An electron in a nanocrystal of cubic symmetry with 38 facets

In nm, the crystal is cut out by x ≤ 4, x + y + z ≤ 7 and 3x + y + z ≤ 13, with their images under every permutation and sign change of x, y and z. Bound the lowest eigenvalue λ of the continuum −∇² with hard walls, and the confinement energy 38.1λ/m meV for an effective mass of m = 0.2 electron masses.

Bounds are rounded outwards (lower ones down, upper ones up). Gaps, percentages and energies in meV come from the printed bounds.

facet | copies | corners | area | distance from (0, 0, 0) | copies×area/distance
x = 4 | 6 | (4, 0, −1), (4, 1, 0), (4, 0, 1), (4, −1, 0) | 2 | 4 | 3
x + y + z = 7 | 8 | (3, 3, 1), (1, 3, 3), (3, 1, 3) | 2√3 | 7√3/3 | 48/7
3x + y + z = 13 | 24 | (4, 0, 1), (4, 1, 0), (13/4, 13/4, 0), (3, 3, 1), (3, 1, 3), (13/4, 0, 13/4) | 9√11/4 | 13√11/11 | 594/13

The volume is 16 + 112/3 + 234 = 862/3, and a ball of that volume has a lower level (Faber–Krahn), so λ ≥ 0.5889. A trial state that is constant on scaled copies of the surface gives λ ≤ π²Σ(area/distance)/(3×volume) ≈ π²×55.549/(3×287.33), at most 0.6361.

The section at height z or −z has the area S = 55 − 6z − z² for 0 ≤ z ≤ 1, 166/3 − 20z/3 − 2z²/3 for 1 ≤ z ≤ 3, −338/3 + 364z/3 − 74z²/3 for 3 ≤ z ≤ 13/4 and 338 − 156z + 18z² for 13/4 ≤ z ≤ 4. By Faber–Krahn in the plane it costs at least V = (2.4048255…)²π/S, so the lowest level of −f″ + Vf is a lower bound. With each slab's least V, integrate −f″ + Vf = 0.549f downwards from f(4) = 0:

down to z | largest S | V ≥ | −f′/f
3.75 | 6.125 | 2.96 | 4.20
3.5 | 12.50 | 1.45 | 2.18
3.25 | 21.125 | 0.860 | 1.46
3 | 29.33 | 0.619 | 1.08
2.75 | 31.96 | 0.568 | 0.857
2.5 | 34.50 | 0.526 | 0.701
2.25 | 36.96 | 0.491 | 0.584
2 | 39.33 | 0.461 | 0.490
1.75 | 41.63 | 0.436 | 0.411
1.5 | 43.83 | 0.414 | 0.342
1.25 | 45.96 | 0.395 | 0.280
1 | 48.00 | 0.378 | 0.221
0.75 | 49.94 | 0.363 | 0.165
0.5 | 51.75 | 0.351 | 0.111
0.25 | 53.44 | 0.339 | 0.057
0 | 55.00 | 0.330 | 0.0017

With no node and f still growing at the middle, λ ≥ 0.549. Among states even under x → −x, y → −y and z → −z, Liu's Crouzeix–Raviart bound (10788 faces) puts the first two levels above 0.570 and 1.74. Given the second, Lehmann–Goerisch turns each Ritz upper bound into a lower one, here with polynomials on 88 tetrahedra:

degree | functions | lower | upper | gap/upper | time
2 | 133 | 0.593 | 0.604 | 1.8% | 20 ms
3 | 430 | 0.59707 | 0.59786 | 0.13% | 40 ms
4 | 998 | 0.59731 | 0.59755 | 0.040% | 0.1 s
6 | 3299 | 0.597403 | 0.597445 | 0.0070% | 0.6 s

With 0.597403 ≤ λ ≤ 0.597445, the energy is 113.805 to 113.814 meV, of which Faber–Krahn proves 99% and the slices 92%. The lowest level that is odd under x → −x lies in [1.22069, 1.22134], by the same method, so it is 118.72 to 118.86 meV higher.